Low levels of the log-cosh potential in two dimensions, bounded by tangent power laws

In the continuum in two dimensions, H = −∇² + V(r) (ħ = 1, mass ½), with V(r) = 3 ln(cosh(r)). A level (n,ℓ) has n radial nodes and angular momentum ℓ. Bound (0,0), (0,1), (1,0), (0,3), (2,0), (1,2), (0,4), (2,1) and (3,0), with errors relative to each level's kinetic energy.

Bounds are rounded outwards (lower ones down, upper ones up). Errors and gaps come from the printed numbers.

Here V′ = 3 sinh(r)/cosh(r) is positive, and V″ = 3 − 3 sinh²(r)/cosh²(r). If V is a convex function of h(r), each tangent c + a h lies below V and bounds every level from below, by min–max. Concavity gives upper bounds. Any contact radius t is valid. The tables round the best t, and give the tangent's a and c, the level in the potential a h, and the bound that results. Errors are measured from the middle of the node count's intervals, in the last table.

For h = −1/r, rV″ + 2V′ = 3r + 6 sinh(r)/cosh(r) − 3r sinh²(r)/cosh²(r) is positive, so V is convex in h. Then a = 3t² sinh(t)/cosh(t) and c = 3 ln(cosh(t)) + 3t sinh(t)/cosh(t). The Coulomb levels give E ≥ c − 0.25a²/N², with N = n + ℓ + 0.5. This is best where t³V′ = 3t³ sinh(t)/cosh(t) equals 2N².
level | N | t | a | c | level of a h | lower | error
(0,0) | 0.5 | 0.66 | 0.7558 | 1.756 | −0.571 | 1.18 | 102%
(0,1) | 1.5 | 1.21 | 3.675 | 4.843 | −1.501 | 3.34 | 46%
(1,0) | 1.5 | 1.21 | 3.675 | 4.843 | −1.501 | 3.34 | 103%
(0,3) | 3.5 | 2 | 11.568 | 9.759 | −2.731 | 7.02 | 21%
(2,0) | 2.5 | 1.65 | 7.586 | 7.577 | −2.302 | 5.27 | 103%
(1,2) | 3.5 | 2 | 11.568 | 9.759 | −2.731 | 7.02 | 55%
(0,4) | 4.5 | 2.4 | 16.998 | 12.228 | −3.567 | 8.66 | 16%
(2,1) | 3.5 | 2 | 11.568 | 9.759 | −2.731 | 7.02 | 81%
(3,0) | 3.5 | 2 | 11.568 | 9.759 | −2.731 | 7.02 | 102%

For h = r², rV″ − V′ = 3(r − sinh(r)/cosh(r) − r sinh²(r)/cosh²(r)) is negative, so V is concave in h. Then a = 1.5 sinh(t)/(t cosh(t)) and c = 3 ln(cosh(t)) − 1.5t sinh(t)/cosh(t). The oscillator gives E ≤ c + M√a, with M = 4n + 2ℓ + 2. This is best where t³V′ = 3t³ sinh(t)/cosh(t) equals 0.5M².
level | M | t | a | c | level of a h | upper | error
(0,0) | 2 | 0.96 | 1.162933 | 0.13922 | 2.15679 | 2.297 | 10%
(0,1) | 4 | 1.44 | 0.9309 | 0.474 | 3.859 | 4.34 | 8.7%
(1,0) | 6 | 1.85 | 0.7717 | 0.903 | 5.271 | 6.18 | 14%
(0,3) | 8 | 2.2 | 0.6653 | 1.337 | 6.525 | 7.87 | 6.0%
(2,0) | 10 | 2.6 | 0.5706 | 1.880 | 7.554 | 9.44 | 16%
(1,2) | 10 | 2.6 | 0.5706 | 1.880 | 7.554 | 9.44 | 13%
(0,4) | 10 | 2.6 | 0.5706 | 1.880 | 7.554 | 9.44 | 5.1%
(2,1) | 12 | 2.9 | 0.51412 | 2.3059 | 8.6043 | 10.92 | 16%
(3,0) | 14 | 3.2 | 0.46719 | 2.7415 | 9.5692 | 12.32 | 18%

For h = r, V″ = 3 − 3 sinh²(r)/cosh²(r) is positive, so V is convex in h. Then a = 3 sinh(t)/cosh(t) and c = 3 ln(cosh(t)) − 3t sinh(t)/cosh(t). By scaling, E ≥ c + ε a^(2/3), where ε is a node-count bound for −∇² + r.
level | ε | t | a | c | level of a h | lower | error
(0,0) | 1.7372 | 0.9 | 2.1489 | −0.8545 | 2.8929 | 2.038 | 16%
(0,1) | 2.872 | 1.38 | 2.64285 | −1.4025 | 5.4899 | 4.087 | 5.1%
(1,0) | 3.6702 | 1.73 | 2.817 | −1.670 | 7.321 | 5.65 | 8.2%
(0,3) | 4.6581 | 2.2 | 2.92723 | −1.8827 | 9.5319 | 7.649 | 0.96%
(2,0) | 5.1697 | 2.4 | 2.9510 | −1.937 | 10.636 | 8.69 | 5.2%
(1,2) | 5.2629 | 2.4 | 2.95102 | −1.9373 | 10.8278 | 8.890 | 2.4%
(0,4) | 5.429 | 2.5 | 2.95984 | −1.9589 | 11.1918 | 9.232 | 0.49%
(2,1) | 5.8671 | 2.7 | 2.9730 | −1.993 | 12.131 | 10.13 | 3.4%
(3,0) | 6.474 | 3 | 2.9852 | −2.028 | 13.422 | 11.39 | 3.4%

A validated node count gives the true levels. They are shown with the gap between the best bounds above, the uncertified kinetic energy and mean radius, and the local power 1 + rV″/V′ there:
level | E between | envelope gap | ⟨T⟩ | ⟨r⟩ | power
(0,0) | 2.1948 and 2.1949 | 26% | 0.998 | 0.884 | 1.62
(0,1) | 4.1810 and 4.1811 | 14% | 1.83 | 1.39 | 1.35
(1,0) | 5.850 and 5.851 | 22% | 2.44 | 1.73 | 1.22
(0,3) | 7.6794 and 7.6795 | 7.0% | 3.16 | 2.18 | 1.11
(2,0) | 8.873 and 8.874 | 21% | 3.51 | 2.41 | 1.08
(1,2) | 8.9759 and 8.9760 | 15% | 3.57 | 2.46 | 1.07
(0,4) | 9.2501 and 9.2502 | 5.6% | 3.72 | 2.52 | 1.07
(2,1) | 10.264 and 10.265 | 20% | 4.00 | 2.73 | 1.05
(3,0) | 11.541 and 11.542 | 21% | 4.43 | 3.01 | 1.03

Of the eight steps between these levels in order of energy, the envelopes prove (0,0) < (0,1), (0,1) < (1,0), (1,0) < (0,3), (0,3) < (2,0), (0,4) < (2,1) and (2,1) < (3,0).